Anticommutation bounds for the XYZ model on a 9-site fragment of the triangular lattice

With Pauli matrices X, Y, Z on 9 sites, H is the sum of
2XᵢXⱼ + 3YᵢYⱼ + 4ZᵢZⱼ on i–j = 1–2, 1–3, 2–3, 3–4, 3–5, 4–5, 4–7, 5–6, 5–7, 7–8, 7–9, 8–9
Bound its lowest eigenvalue E₀.

Bounds, including those on the stars' eigenvalues, are rounded outwards (lower ones down, upper ones up). Percentages come from the printed bounds.

The 36 terms alone give E₀ ≥ −12×2 − 12×3 − 12×4 = −108. If strings P anticommute in pairs, (Σ cP)² = Σ c². Split H into such groups, and add up their minima:
  2X₁X₂ + 4Z₁Z₃ + 3Y₂Y₃ ≥ −√29
  3Y₁Y₂ + 2X₁X₃ + 4Z₂Z₃ ≥ −√29
  4Z₁Z₂ + 3Y₁Y₃ + 2X₂X₃ ≥ −√29
  2X₃X₄ + 3Y₄Y₅ + 4Z₄Z₇ ≥ −√29
  3Y₃Y₄ + 4Z₄Z₅ + 2X₄X₇ ≥ −√29
  4Z₃Z₄ + 2X₄X₅ + 3Y₄Y₇ ≥ −√29
  2X₃X₅ + 3Y₅Y₆ + 4Z₅Z₇ ≥ −√29
  3Y₃Y₅ + 4Z₅Z₆ + 2X₅X₇ ≥ −√29
  4Z₃Z₅ + 2X₅X₆ + 3Y₅Y₇ ≥ −√29
  2X₇X₈ + 3Y₇Y₉ + 4Z₈Z₉ ≥ −√29
  3Y₇Y₈ + 4Z₇Z₉ + 2X₈X₉ ≥ −√29
  4Z₇Z₈ + 2X₇X₉ + 3Y₈Y₉ ≥ −√29
So E₀ ≥ −12×√29 ≥ −64.622.

Or split H into stars, each with half of each of one site's bonds. Their lowest eigenvalues are at least −6.075 for {1,2,8,9}, −9.863 for {3,5,7}, −8.068 for {4} and −4.5 for {6}, so E₀ ≥ −66.457.

From above, take a stabilizer state with X₁X₂ = Y₁Y₂ = X₃X₄ = Y₃Y₄ = X₅X₆ = Y₅Y₆ = X₈X₉ = Y₈Y₉ = −1. Then Z₁Z₂ = −X₁X₂·Y₁Y₂ = −1, Z₃Z₄ = −X₃X₄·Y₃Y₄ = −1, Z₅Z₆ = −X₅X₆·Y₅Y₆ = −1 and Z₈Z₉ = −X₈X₉·Y₈Y₉ = −1. The other 24 terms average 0, as each anticommutes with one of these (X₁X₃ with Y₁Y₂, Y₁Y₃ with X₁X₂, Z₁Z₃ with X₁X₂, X₂X₃ with Y₁Y₂, Y₂Y₃ with X₁X₂, Z₂Z₃ with X₁X₂, X₃X₅ with Y₃Y₄, Y₃Y₅ with X₃X₄, …). So E₀ ≤ −4×4 − 4×3 − 4×2 = −36.

Diagonalization certifies −42.26970 ≤ E₀ ≤ −42.26969. Relative to that upper bound, the groups are 53% off, the stars 57% and the stabilizer state 15%. A moment bound minimizes ⟨H⟩ requiring only ⟨O†O⟩ ≥ 0, for O in the span of 1 and:
  the 27 single Paulis (42 moments after symmetry): E₀ ≥ −63.001, 49% off
  the 36 terms, knowing only which anticommute (Lovász): E₀ ≥ −64.622, 53% off
  the terms, with their true products (162 moments): E₀ ≥ −42.415, 0.34% off
  + all strings on a site or bond (291 moments, 0.1 s): E₀ ≥ −42.358, 0.21% off
  + products of touching terms (717 moments, 2 s): E₀ ≥ −42.2697, <0.001% off
  + products of any two terms (2208 moments, 68 s): E₀ ≥ −42.2697, <0.001% off

Uncertified means of each type of term:
term | Lovász | last relaxation | a ground state
XX | −0.371 | −0.366 | −0.366
YY | −0.557 | −0.381 | −0.381
ZZ | −0.743 | −0.412 | −0.412